Random pinning in a harmonic edge-centred triangular lattice: the zero-point energy

Atoms of mass 1 on the infinite edge-centred triangular lattice (a B site divides each bond of a triangular lattice of A sites) have one displacement x each. An A site (1/4 of all) has 6 neighbours, and a B site has 2 neighbours. A bond costs ½K(x_i − x_j)², with K = 1, and each A site has a tether ½x². Independently, with probability 1/2, each tether has its stiffness multiplied by 16.
Bound the quantum ground-state energy per atom, e, with ħ = 1.

Bounds and ranges, including those in percent, are rounded outwards (lower ends down, upper ends up). Gaps and other percentages come from the printed bounds.

Let ξ = 1 or 16 be the factor on a tether's stiffness, so that ξ_k = ⟨ξᵏ⟩ = 17/2, 257/2, 4097/2, 65537/2, 1048577/2. With D the force-constant matrix in mass-weighted coordinates, e = ½ tr √D per atom. This is 0.830476 to 0.830477 if every ξ = 1, and 1.106890 to 1.106891 if every ξ = 16. It is jointly concave in the ξ's and, as a trace norm, jointly convex in their square roots. By Jensen's inequality, the uniform crystal with ξ = 17/2 gives e ≤ 0.9919, and that with ξ = 25/4 = ⟨√ξ⟩² gives e ≥ 0.9507. Raising one ξ lowers D^(−1/2), and with it the slope of e in any other, so e is also concave in the probability. Two pure domains thus give e ≥ 1/2 × 0.830476 + 1/2 × 1.106890 ≥ 0.9686.

At most μ₀ = 1 mode per atom can have ω > 0. The moments μ_k = tr Dᵏ per atom are sums over closed walks on the atoms. Staying has the weight (6 + ξ)/m on A and 2/m on B, and stepping along a bond −K/m. Using one tether j times brings a factor ξ_j:
μ₁ = 3 + ¼ξ₁ = 41/8
μ₂ = 15 + 3ξ₁ + ¼ξ₂ = 581/8
μ₃ = 96 + (63/2)ξ₁ + (9/2)ξ₂ + ¼ξ₃ = 11633/8
μ₄ = 669 + 300ξ₁ + 60ξ₂ + 6ξ₃ + ¼ξ₄ = 251297/8
μ₅ = 4788 + (5385/2)ξ₁ + 690ξ₂ + (195/2)ξ₃ + (15/2)ξ₄ + ¼ξ₅ = 5543231/8

Now 2e sums ω over the modes, and μ_k sums ω²ᵏ. By Hölder's inequality, e ≤ ½√(μ₀μ₁) ≤ 1.1320 and e ≥ ½√(μ₁³/μ₂) ≥ 0.6807. Polynomials that are nonnegative for ω ≥ 0 and have no odd power beyond ω, summed over the modes, do better:
(ω − 1.5)²(ω − 4.5)²(ω² + 12ω + 42.75) = ω⁶ − 51.75ω⁴ + 1189.6875ω² − 2916ω + 1947.796875 ≥ 0, so 5832e ≤ 1947.796875μ₀ + 1189.6875μ₁ − 51.75μ₂ + μ₃, or e ≤ 0.9844.
ω(ω − 2)²(ω − 4.5)²(820ω³ + 10660ω² + 48109ω + 79092) = 820ω⁸ − 41066ω⁶ + 689571.25ω⁴ − 5356935ω² + 6406452ω ≥ 0, so 12812904e ≥ 5356935μ₁ − 689571.25μ₂ + 41066μ₃ − 820μ₄, or e ≥ 0.8843.

Such polynomials with n double roots need the moments up to μ_2n, and the best roots are Gauss nodes. The moments are exact, from an expansion in the fluctuations of ξ with the listed number of terms.
n | μ_2n/μ_(2n−1) | terms | e ≥ | e ≤ | gap/upper bound | seconds from n − 1 to n
2 | 21.6 | 35 | 0.8941 | 0.9841 | 9.1% | 0.004
3 | 22.2 | 91 | 0.9640 | 0.9706 | 0.68% | 0.004
4 | 22.3 | 219 | 0.9651 | 0.9695 | 0.45% | 0.007
5 | 22.3 | 479 | 0.96763 | 0.96908 | 0.15% | 0.008
6 | 22.3 | 1038 | 0.96870 | 0.96902 | 0.033% | 0.01
8 | 22.3 | 4552 | 0.968927 | 0.968981 | 0.0056% | 0.04
10 | 22.3 | 19137 | 0.968966 | 0.968977 | 0.0011% | 0.3
11 | 22.3 | 38696 | 0.968973 | 0.968977 | 0.00041% | 0.3
In all, 0.968973 ≤ e ≤ 0.968977.

The random mixture lies 0.029% to 0.031% above two pure domains. At other probabilities, with n = 15:
probability | μ₁ | μ₂ | e ≥ | e ≤ | excess over domains
0.1 | 3.625 | 29.125 | 0.858233 | 0.858235 | 0.013% to 0.014%
0.25 | 4.1875 | 45.4375 | 0.899812 | 0.899814 | 0.025% to 0.027%
0.75 | 6.0625 | 99.8125 | 1.037995 | 1.037996 | 0.019% to 0.021%
0.9 | 6.625 | 116.125 | 1.079346 | 1.079347 | 0.008% to 0.010%